Bounds on the magnetization of the Hubbard model on the dimerized zigzag ladder at n = 11/8

Spin-½ electrons move on an infinite one-dimensional lattice with sites A and B in each cell. Each cell's bonds, with the far end's cell offset in brackets, are of three types:
  α (strong): A–B, with t = 1
  β (weak): B–A(1), with t = 0.8
  γ (second neighbours): A–A(1), B–B(1), with t = −0.3
Each site has four bonds.

  H = −Σ_bonds t T_ij + Σ_sites U d_i,

with T_ij = Σ_σ (c†_iσ c_jσ + h.c.), n_i = n_i↑ + n_i↓ and d_i = n_i↑ n_i↓. Here U = 2. There are n = 11/8 electrons per site, or 11/4 per cell. Let m be twice the total Sᶻ per site, and e(m) the lowest energy per site at that m. How large can m be in a ground state, with and without a field term −b m?

Bounds are rounded outwards (lower ones down, upper ones up), the lines' intercepts down and trial values Φ up. Percentages come from the printed numbers, and the percentage of saturation is rounded up.

Lower bounds come from Anderson's argument. In a symmetry-averaged state equivalent terms have equal means, so one cell of H − μ Σ n_i − 2bSᶻ has the same mean as any cluster operator h with the same total coefficient for each type of term. That mean is at least the lowest level of h over all particle numbers. All sites are equivalent. The coefficients are optimized on the sites A0 B0 A1 B1, and then on A0 B0 A1 B1 A2 B2 A3, there with T_ij and S_i·S_j allowed on further pairs (S_i the spin at i), in 3 s a point. Sites are named by position, so B1 is site B of cell 1. Upper bounds are from matrix-product states of bond dimension up to 56. The gap between the two is given relative to the energy 0.974 that the lowest trial state gains over uncorrelated sites, filled at random so as to minimize just the on-site terms. These have energy 0.750.

At m = 1/8, with sites numbered from 1 as listed, the coefficients on four sites, at μ = 2.07 and b = 0.4, round to
  h = −(T_12 + T_34)/2 − 0.8 T_23 + 0.6(T_13 + T_24)/2 + 1.15(d_1 + d_4)/2 + 2.85(d_2 + d_3)/2 − 1.04(n_1 + n_4)/2 − 3.1(n_2 + n_3)/2 − 0.09(Sᶻ_1 + Sᶻ_4)/2 − 1.51(Sᶻ_2 + Sᶻ_3)/2.
With 0, 1, 2, … electrons the lowest levels are about 0.00, −2.75, −4.43, −5.43, −6.23, −6.503, −6.502, −5.78, −4.28. The proved minimum gives e ≥ [−6.5033 + 2.07 × 2.75 + 0.4 × 0.25]/2 ≥ −0.356.

At m = 1/2, the coefficients on four sites, at μ = 2.15 and b = 1.43, round to
  h = −(T_12 + T_34)/2 − 0.8 T_23 + 0.6(T_13 + T_24)/2 + 1.33(d_1 + d_4)/2 + 2.67(d_2 + d_3)/2 − 1.49(n_1 + n_4)/2 − 2.81(n_2 + n_3)/2 − 1.81(Sᶻ_1 + Sᶻ_4)/2 − 3.91(Sᶻ_2 + Sᶻ_3)/2.
The levels are about 0.00, −3.20, −5.42, −6.59, −7.160, −7.162, −7.162, −6.68, −4.60. The proved minimum gives e ≥ [−7.1620 + 2.15 × 2.75 + 1.43]/2 ≥ 0.090.

The table's other lower bounds, including all those on 7 sites, come from separate certificates that are not shown. Unless stated otherwise, what follows uses the better lower bound in each row. Full polarization is m = 5/8. Each certificate holds at every m, as a line of slope b below e(m).
m | lower bound, 4 sites | lower bound, 7 sites | upper bound | gap | the better bound's line
0 | −0.379 | −0.274 | −0.224 | 5.1% | −0.274
1/8 | −0.356 | −0.243 | −0.199 | 4.5% | −0.302 + 0.471m
1/4 | −0.226 | −0.165 | −0.127 | 3.9% | −0.372 + 0.826m
3/8 | −0.089 | −0.045 | −0.019 | 2.7% | −0.498 + 1.206m
1/2 | 0.090 | 0.114 | 0.128 | 1.4% | −0.532 + 1.291m
5/8 | 0.269 | 0.279 | 0.286 | 0.72% | –
At full polarization any large enough b will do, so no line is listed.

Without a field, no line may lie above a trial energy at the ground state's m. Here the state with m = 0 reaches −0.224, so m ≤ (−0.224 + 0.302)/0.471 ≤ 0.17. That is 28% of saturation at most. By convexity and spin reversal e(0) is the minimum, so full polarization costs at least 0.279 + 0.224 = 0.503 and at most 0.286 + 0.274 = 0.56 per site. To beat the state with m = 1/2, saturation needs b ≥ (0.279 − 0.128)/0.125 ≥ 1.208.

In a field, m minimizes e − bm. A line a + sm and a trial value Φ of e − bm then require a + (s − b)m ≤ Φ.
  At b = 0.3 the state with m = 1/8 reaches −0.236, so m ≤ (−0.236 + 0.372)/(0.826 − 0.3) ≤ 0.26.
  At b = 0.5 the state with m = 1/8 reaches −0.261, so m ≤ (−0.261 + 0.498)/(1.206 − 0.5) ≤ 0.34.
  At b = 0.8 the state with m = 1/4 reaches −0.327, so m ≥ (−0.327 + 0.302)/(0.471 − 0.8) ≥ 0.07 and m ≤ (−0.327 + 0.532)/(1.291 − 0.8) ≤ 0.42.
  At b = 1 the state with m = 3/8 reaches −0.394, so m ≥ (−0.394 + 0.302)/(0.471 − 1) ≥ 0.17 and m ≤ (−0.394 + 0.532)/(1.291 − 1) ≤ 0.48.

Convexity also brackets the field that holds a given m between chords (lower limits under 0.01 are left out):
  m = 1/8: b ≤ (−0.019 + 0.243)/0.25 ≤ 0.90
  m = 1/4: b ≥ (−0.165 + 0.199)/0.125 ≥ 0.27 and b ≤ (−0.019 + 0.165)/0.125 ≤ 1.17
  m = 3/8: b ≥ (−0.045 + 0.127)/0.125 ≥ 0.65 and b ≤ (0.286 + 0.045)/0.25 ≤ 1.33
  m = 1/2: b ≥ (0.114 + 0.019)/0.125 ≥ 1.06 and b ≤ (0.286 − 0.114)/0.125 ≤ 1.38